The Ising ferromagnet in a field on the NiAs net, from its Lee–Yang zeros

The infinite NiAs net has sites A, B, C and D in each cell (r₁,r₂,r₃). The bonds are A–B, A–B(1,0,0), A–B(0,1,0), A–D(0,0,−1), A–D(1,0,−1), A–D(0,1,−1), B–C, B–C(1,0,0), B–C(0,1,0), C–D, C–D(−1,0,0), C–D(0,−1,0) and their translates, where a bare letter means cell 0. Relative to all spins up, each bond of unlike spins has weight u = e^(−2βJ) = 3/4, and each down spin z = e^(−2βh) = 1/2. Bound p = lim (ln Z)/N per site.

Bounds are rounded outwards (lower ones down, upper ones up), and the table's gaps come from the printed numbers.

By Lee and Yang all zeros lie at z = e^(iθ), so p is the mean of g(x) = ½ ln(1/4 + (1/2)x) over x = 2 − 2cos θ in [0, 4], and g's derivatives alternate in sign. The cluster expansion p = Σ bₖzᵏ gives cₖ = ⟨cos kθ⟩ = −k bₖ, and then ⟨x⟩ = 2 − 2c₁, ⟨x²⟩ = 6 − 8c₁ + 2c₂, and so on.

A cell has four sites of coordination 6, twelve bonds, no triangles and twelve four-rings. Expanding the density of down spins on Weitz's tree of self-avoiding walks gives:
b₁ = u⁶, so c₁ = −729/4096
b₂ = 3u¹⁰ − (7/2)u¹², so c₂ ≈ −0.1161
b₃ = 15u¹⁴ − 36u¹⁶ + (64/3)u¹⁸, so c₃ ≈ −0.08018
b₄ = 3u¹⁶ + 83u¹⁸ − (657/2)u²⁰ + 405u²² − (651/4)u²⁴, so c₄ ≈ −0.06158
b₅ = (1/2)u¹⁸ + 45u²⁰ + (867/2)u²² − 2814u²⁴ + (11079/2)u²⁶ − 4611u²⁸ + (14067/10)u³⁰, so c₅ ≈ −0.04555
b₆ = 24u²² + 447u²⁴ + 1743u²⁶ − (44919/2)u²⁸ + 64924u³⁰ − 84969u³² + 53454u³⁴ − (39491/3)u³⁶, so c₆ ≈ −0.03351
The next cₖ are about −0.0229, −0.0141.

For k = 0, 1, …, the moments mₖ = ⟨xᵏ⟩ begin 1, 4825/2048, then about 7.19153, 24.1060, 84.5891, 304.952. The means of (4 − x)xᵏ begin 3367/2048, then about 2.23229, 4.66018, 11.8347, 33.4049. These means, and the rules and series below, use the unrounded cₖ.

A Gauss, Radau or Lobatto rule replaces the spectrum by a few weighted nodes with the same moments up to order K, fixing none, one or both ends of x's range as nodes. The others are the roots of a polynomial that is orthogonal under the weight which vanishes at those ends. The rule integrates a Hermite interpolant of g, whose remainder has one sign, so rules with a node at 0 give lower bounds and the others upper bounds.
K = 1: Lobatto gives 0.4110 g(0) + 0.5890 g(4) ≈ −0.2849 + 0.2388, so p ≥ −0.047.
   Gauss gives g(2.356), so p ≤ 0.179.
K = 2: Radau gives 0.2282 g(0) + 0.77181 g(3.0525) ≈ −0.1582 + 0.2217, so p ≥ 0.063.
   Radau gives 0.6222 g(1.358) + 0.3778 g(4) ≈ −0.0229 + 0.1532, so p ≤ 0.131.
K = 3: Lobatto gives 0.1437 g(0) + 0.5591 g(2.088) + 0.29717 g(4) ≈ −0.100 + 0.072 + 0.120, so p ≥ 0.092.
   Gauss, from the roots of x² − 4.3650x + 3.0923, gives 0.4329 g(0.8898) + 0.5671 g(3.475) ≈ −0.079 + 0.195, so p ≤ 0.116.
K = 4: Radau, from the roots of x² − 5.110x + 5.366, gives 0.096684 g(0) + 0.42937 g(1.477) + 0.47395 g(3.633) ≈ −0.0670 − 0.0025 + 0.1720, so p ≥ 0.1025.
   Radau, from the roots of x² − 3.38032x + 1.75524, gives 0.3222 g(0.6407) + 0.445666 g(2.73964) + 0.232142 g(4) ≈ −0.09046 + 0.10748 + 0.09413, so p ≤ 0.1112.

Gaps are relative to the last row's midpoint, p ≈ 0.108.
K | p ≥ | p ≤ | gap/p
5 | 0.1059 | 0.1094 | 3.2%
6 | 0.1073 | 0.1087 | 1.3%
7 | 0.10783 | 0.10841 | 0.54%
8 | 0.10805 | 0.10830 | 0.23%
These rules and 8 exact moments took 4 s. Up to K = 1 the lower rules don't beat the trivial p ≥ 0. The cluster expansion begins with about 0.08899 + 0.01452 + 0.003341 + 0.0009621 ≈ 0.1078. Over a range of z, K = 8 gives:
z | p ≥ | p ≤
1/10 | 0.018406 | 0.018407
1/4 | 0.048612 | 0.048613
1/2 | 0.10805 | 0.10830
3/4 | 0.1810 | 0.1874
9/10 | 0.222 | 0.250

The magnetization is M = ⟨(3/4)/(1/4 + (1/2)x)⟩. That function's derivatives have the opposite signs, so the K = 8 rules swap sides and give 0.7305 ≤ M ≤ 0.7346. Using only |cₖ| ≤ 1 beyond order 8 would leave a gap of 0.00079 in p, 3.2 times the one in the row K = 8.